Order of two Bloch levels at R in a simple cubic lattice with space group Pm3̄m

A particle in the infinite continuum has H = −∇² + V, with

V = −0.05 C₁ + 0.05 C₂
C₁ = cos x + cos y + cos z
C₂ = cos(x + y) + cos(x − y) + cyclic

Lengths are in units of a/2π and energies of (2πħ/a)²/2m, for a cube of side a. Reciprocal vectors G = (h, j, l) have integer entries, and |G|² = h² + j² + l².

At Bloch vector k = (1/2, 1/2, 1/2), sector A is even under (x, y, z) → (y, x, z) and (x, −y, z), and odd under (x, y, −z). Sector B is even under (x, −z, −y) and (−y, −x, z), and odd under (−x, y, z). Bound their lowest levels, E_A and E_B, and Δ = E_B − E_A. “+ cyclic” adds the two images, under x → y → z → x, of all the terms before it in its sum.

Bounds are rounded outwards (lower ones down, upper ones up). Percentages, and bounds on Δ for this V, come from the printed numbers.

Term by term V ≥ −(0.05×3 + 0.05×6) = −0.45, and subdividing the cell proves V ≥ v = −0.151.

Sector A has symmetrized waves of kinetic energy 0.75, 2.75, 2.75, …, of which nine are needed.

function | kinetic energy t | mean square
f₁ = cos(x/2) cos(y/2) sin(z/2) | 0.75 | 1/8
f₂ = cos(3x/2) cos(y/2) sin(z/2) + cos(x/2) cos(3y/2) sin(z/2) | 2.75 | 1/4
f₃ = cos(x/2) cos(y/2) sin(3z/2) | 2.75 | 1/8
f₄ = cos(3x/2) cos(3y/2) sin(z/2) | 4.75 | 1/8
f₅ = cos(3x/2) cos(y/2) sin(3z/2) + cos(x/2) cos(3y/2) sin(3z/2) | 4.75 | 1/4
f₆ = cos(5x/2) cos(y/2) sin(z/2) + cos(x/2) cos(5y/2) sin(z/2) | 6.75 | 1/4
f₇ = cos(3x/2) cos(3y/2) sin(3z/2) | 6.75 | 1/8
f₈ = cos(5x/2) cos(3y/2) sin(z/2) + cos(3x/2) cos(5y/2) sin(z/2) | 8.75 | 1/4
f₉ = cos(5x/2) cos(y/2) sin(3z/2) + cos(x/2) cos(5y/2) sin(3z/2) | 8.75 | 1/4

C₁f₁ = (1/2) f₁ + (1/2) f₂ + (1/2) f₃
C₂f₁ = −(1/2) f₁ + f₃ + (1/2) f₄ + (1/2) f₅
Vf₁ = −0.05 f₁ − 0.025 f₂ + 0.025 f₃ + 0.025 f₄ + 0.025 f₅
C₁f₂ = f₁ + f₄ + (1/2) f₅ + (1/2) f₆
C₂f₂ = f₃ − f₄ + (1/2) f₅ + f₇ + (1/2) f₈ + (1/2) f₉
Vf₂ = −0.05 f₁ + 0.05 f₃ − 0.1 f₄ − 0.025 f₆ + 0.05 f₇ + 0.025 f₈ + 0.025 f₉

So f₁ has energy θ = 0.75 − 0.05 = 0.7, and squared couplings (after normalization) w₂ = 0.025²×2 = 0.00125, w₃ = 0.025² = 0.000625, w₄ = 0.025² = 0.000625 and w₅ = 0.025²×2 = 0.00125. Orthogonal to f₁ and f₂, H ≥ t + v ≥ 2.75 − 0.151 = 2.599. So E = 0.6985 is a lower bound if the Schur complement of H − E on f₁ and f₂ is nonnegative. Each other function lowers that by at most the product of its couplings over t + v − E, which leaves 1/8 × [[a, b], [b, c]], with
a = 0.0015 − 0.000625/1.9005 − 0.001875/3.9005 ≥ 0.00069
c = 4.103 − 0.0025/1.9005 − 0.01/3.9005 − 0.00375/5.9005 − 0.0025/7.9005 ≥ 4.09816
|b| = |−0.05 − 0.00125/1.9005 + 0.0025/3.9005| ≤ 0.05002
As a > 0 and ac ≥ b², E_A ≥ 0.6985. From above, f₁ + u f₂ has energy (0.7 − 0.1 u + 5.5 u²)/(1 + 2 u²), and u = 0.012 gives E_A ≤ 0.6994.

Sector B starts at t = 0.75, 2.75, 4.75, …, of which six are needed.

function | t | mean square
g₁ = sin(x/2) sin(y/2) sin(z/2) | 0.75 | 1/8
g₂ = sin(3x/2) sin(y/2) sin(z/2) + cyclic | 2.75 | 3/8
g₃ = sin(3x/2) sin(3y/2) sin(z/2) + cyclic | 4.75 | 3/8
g₄ = sin(5x/2) sin(y/2) sin(z/2) + cyclic | 6.75 | 3/8
g₅ = sin(3x/2) sin(3y/2) sin(3z/2) | 6.75 | 1/8
g₆ = sin(5x/2) sin(3y/2) sin(z/2) + sin(5x/2) sin(y/2) sin(3z/2) + cyclic | 8.75 | 3/4

C₁g₁ = −(3/2) g₁ + (1/2) g₂
C₂g₁ = (3/2) g₁ − g₂ + (1/2) g₃
Vg₁ = 0.15 g₁ − 0.075 g₂ + 0.025 g₃
C₁g₂ = (3/2) g₁ − g₂ + g₃ + (1/2) g₄
C₂g₂ = −3 g₁ + (3/2) g₂ − g₃ − g₄ + (3/2) g₅ + (1/2) g₆
Vg₂ = −0.225 g₁ + 0.125 g₂ − 0.1 g₃ − 0.075 g₄ + 0.075 g₅ + 0.025 g₆

Here θ = 0.75 + 0.15 = 0.9, and w₂ = 0.075²×3 = 0.016875 and w₃ = 0.025²×3 = 0.001875. Keeping g₁ and g₂, with E = 0.8911 below 4.75 − 0.151:
a = 0.0089 − 0.001875/3.7079 ≥ 0.00839
c = 5.9517 − 0.03/3.7079 − 0.0225/5.7079 − 0.00375/7.7079 ≥ 5.93918
|b| = |−0.225 + 0.0075/3.7079| ≤ 0.22298
As a > 0 and ac ≥ b², E_B ≥ 0.8911. From above, g₁ + u g₂ has energy (0.9 − 0.45 u + 8.625 u²)/(1 + 3 u²), and u = 0.038 gives E_B ≤ 0.8915.

So far 0.1917 ≤ Δ ≤ 0.193, which already puts A lower. Now let P project on a sector's n functions of least kinetic energy, listed above or not. Ritz's upper bound ignores the rest. Schur's lower bound keeps the couplings to them, but lowers V to −0.151 among them. Aronszajn's lowers W = V + 0.151 ≥ 0 to WP(PWP)⁻¹PW, and also bounds the second level, which Temple's inequality needs.

sector | n | Ritz (upper) | Schur | Aronszajn | Temple | (upper − best lower)/splitting | time
A | 1 | 0.7000 | 0.6985 | 0.6985 | 0.6980 | 0.78% | 4 ms
A | 3 | 0.69907 | 0.69860 | 0.69860 | 0.69815 | 0.24% | 4 ms
A | 8 | 0.69862302 | 0.69862284 | 0.69862284 | 0.69862231 | 9.3×10⁻⁵% | 4 ms
B | 1 | 0.900 | 0.889 | 0.889 | 0.889 | 5.7% | 5 ms
B | 3 | 0.8911500 | 0.8911420 | 0.8911421 | 0.8911259 | 0.0041% | 4 ms
B | 7 | 0.89114239 | 0.89114238 | 0.89114238 | 0.89114236 | 5.2×10⁻⁶% | 5 ms

Hence 0.19251936 ≤ Δ ≤ 0.19251955, and A is lower. Among all the levels at this k (uncertified), E_A is shared by bands 1 to 3 and E_B is band 8.

First-order perturbation theory gives Δ = 0.2. Second order gives 0.7 − 0.001875/2 − 0.001875/4 ≈ 0.698594 for A, which is provably too low, by about 0.015% of |Δ|. For B it gives 0.9 − 0.016875/2 − 0.001875/4 ≈ 0.891094, which is provably too low, by about 0.025% of |Δ|.

By Hellmann–Feynman, ⟨C⟩ is a level's slope in that term's amplitude. The means in the converged states are uncertified, and the last column is proved.

term | mean in f₁ | in state A | in g₁ | in state B | Δ without the term
C₁ | 1/2 | 0.51 | −3/2 | −1.39 | [0.0974, 0.0975]
C₂ | −1/2 | −0.54 | 3/2 | 1.26 | [0.0999, 0.1000]